Ground state of a quantum tree with eight Dirichlet ends

The wires are AB, BC, BE, CD, EF, EG, FH, FI, GJ, HK, JL, CO, DO, DO, GO, HO, JO, KO, KO of length 1. On each, the Hamiltonian is −d²/dx². At an end marked O, ψ = 0. At the vertices A to L, ψ is continuous and its outgoing slopes add up to zero. Bound the lowest level λ₁.

Bounds are rounded outwards (lower ones down, upper ones up), and the tabulated energies are rounded up. Gaps come from the printed bounds.

The total length is 19, and cutting AB, FI or JL would isolate a part from O, so rearrangement onto an interval with one free end gives λ₁ ≥ π²/1444 ≥ 0.00683.

The torsion function w solves −w″ = 1. Its vertex values, named after the vertices, obey Σ(own − neighbour's)/ℓ = Σℓ/2, summed over a vertex's wires, of lengths ℓ:

2A − 2B = 1
−2A + 6B − 2C − 2E = 3
−2B + 6C − 2D = 3
−2C + 6D = 3
−2B + 6E − 2F − 2G = 3
−2E + 6F − 2H − 2I = 3
−2E + 6G − 2J = 3
−2F + 6H − 2K = 3
−2F + 2I = 1
−2G + 6J − 2L = 3
−2H + 6K = 3
−2J + 2L = 1

So (A, B, C, D, E, F, G, H, I, J, K, L) = (861, 772, 423, 230, 765, 772, 484, 423, 861, 420, 230, 509)/178.

wire | ℓ | w, with x from the first end | maximum | ∫w | ∫w²
AB | 1 | 861/178 − x²/2 | 4.837 at A | 4.670 | 21.83
BC | 1 | 386/89 − 130x/89 − x²/2 | 4.337 at B | 3.440 | 12.16
BE | 1 | 386/89 + 41x/89 − x²/2 | 4.443 at x = 41/89 | 4.401 | 19.37
CD | 1 | 423/178 − 52x/89 − x²/2 | 2.376 at C | 1.918 | 3.78
EF | 1 | 765/178 + 48x/89 − x²/2 | 4.443 at x = 48/89 | 4.401 | 19.37
EG | 1 | 765/178 − 96x/89 − x²/2 | 4.298 at E | 3.592 | 13.11
FH | 1 | 386/89 − 130x/89 − x²/2 | 4.337 at F | 3.440 | 12.16
FI | 1 | 386/89 + x − x²/2 | 4.837 at I | 4.670 | 21.83
GJ | 1 | 242/89 + 25x/178 − x²/2 | 2.729 at x = 25/178 | 2.623 | 6.89
HK | 1 | 423/178 − 52x/89 − x²/2 | 2.376 at H | 1.918 | 3.78
JL | 1 | 210/89 + x − x²/2 | 2.860 at L | 2.693 | 7.27
CO | 1 | 423/178 − 167x/89 − x²/2 | 2.376 at C | 1.272 | 2.09
DO | 1 | 115/89 − 141x/178 − x²/2 | 1.292 at D | 0.729 | 0.67
DO | 1 | 115/89 − 141x/178 − x²/2 | 1.292 at D | 0.729 | 0.67
GO | 1 | 242/89 − 395x/178 − x²/2 | 2.719 at G | 1.443 | 2.70
HO | 1 | 423/178 − 167x/89 − x²/2 | 2.376 at H | 1.272 | 2.09
JO | 1 | 210/89 − 331x/178 − x²/2 | 2.360 at J | 1.263 | 2.06
KO | 1 | 115/89 − 141x/178 − x²/2 | 1.292 at K | 0.729 | 0.67
KO | 1 | 115/89 − 141x/178 − x²/2 | 1.292 at K | 0.729 | 0.67

For a positive function, the least value of −w″/w is a lower bound (Barta), so λ₁ ≥ 1/max w ≥ 0.2067. As a trial state, w gives λ₁ ≤ ∫w/∫w² ≈ 45.93/153.2, at most 0.2999.

Grounding one more vertex (ψ = 0 there) gives a lowest level of at most λ₂. The new torsion function peaks at 4.130 for A, 3.492 for B, 4.345 for C, 85/18 for D, 57/26 for E, 3.492 for F, 179/46 for G, 4.345 for H, 4.130 for I, 9/2 for J, 85/18 for K and 4.679 for L. With E grounded it has A = 57/26, B = 22/13, C = 18/13, D = 25/26, F = 22/13, G = 1, H = 18/13, I = 57/26, J = 3/2, K = 25/26, L = 2 and peaks at A and at I, so Barta gives λ₂ ≥ 0.456.

With more digits, the energy of w is 45.9316/153.173 ≈ 0.29987, and its variance is 19/153.173 − 0.29987² ≈ 0.03412. Temple's bound is 0.29987 − 0.03412/(0.456 − 0.29987), so λ₁ ≥ 0.0813, no better than Barta's 0.2067. Each further step solves −v″ = w and replaces w by v. The table gives its energy and variance, and Temple's bound both with λ₂ ≥ 0.456 and with λ₂ ≥ 0.651, which an exact count of levels proves.

step | upper | variance | lower, with 0.456 | with 0.651 | smaller gap/upper | time so far
1 | 0.29987 | 0.03412 | 0.0813 | 0.2026 | 32% | <1 ms
2 | 0.28307 | 0.00080 | 0.2784 | 0.2808 | 0.80% | 3 ms
3 | 0.282168 | 5.73×10⁻⁵ | 0.28183 | 0.28201 | 0.056% | 6 ms
4 | 0.28207425 | 7.11×10⁻⁶ | 0.282033 | 0.282054 | 0.0072% | 9 ms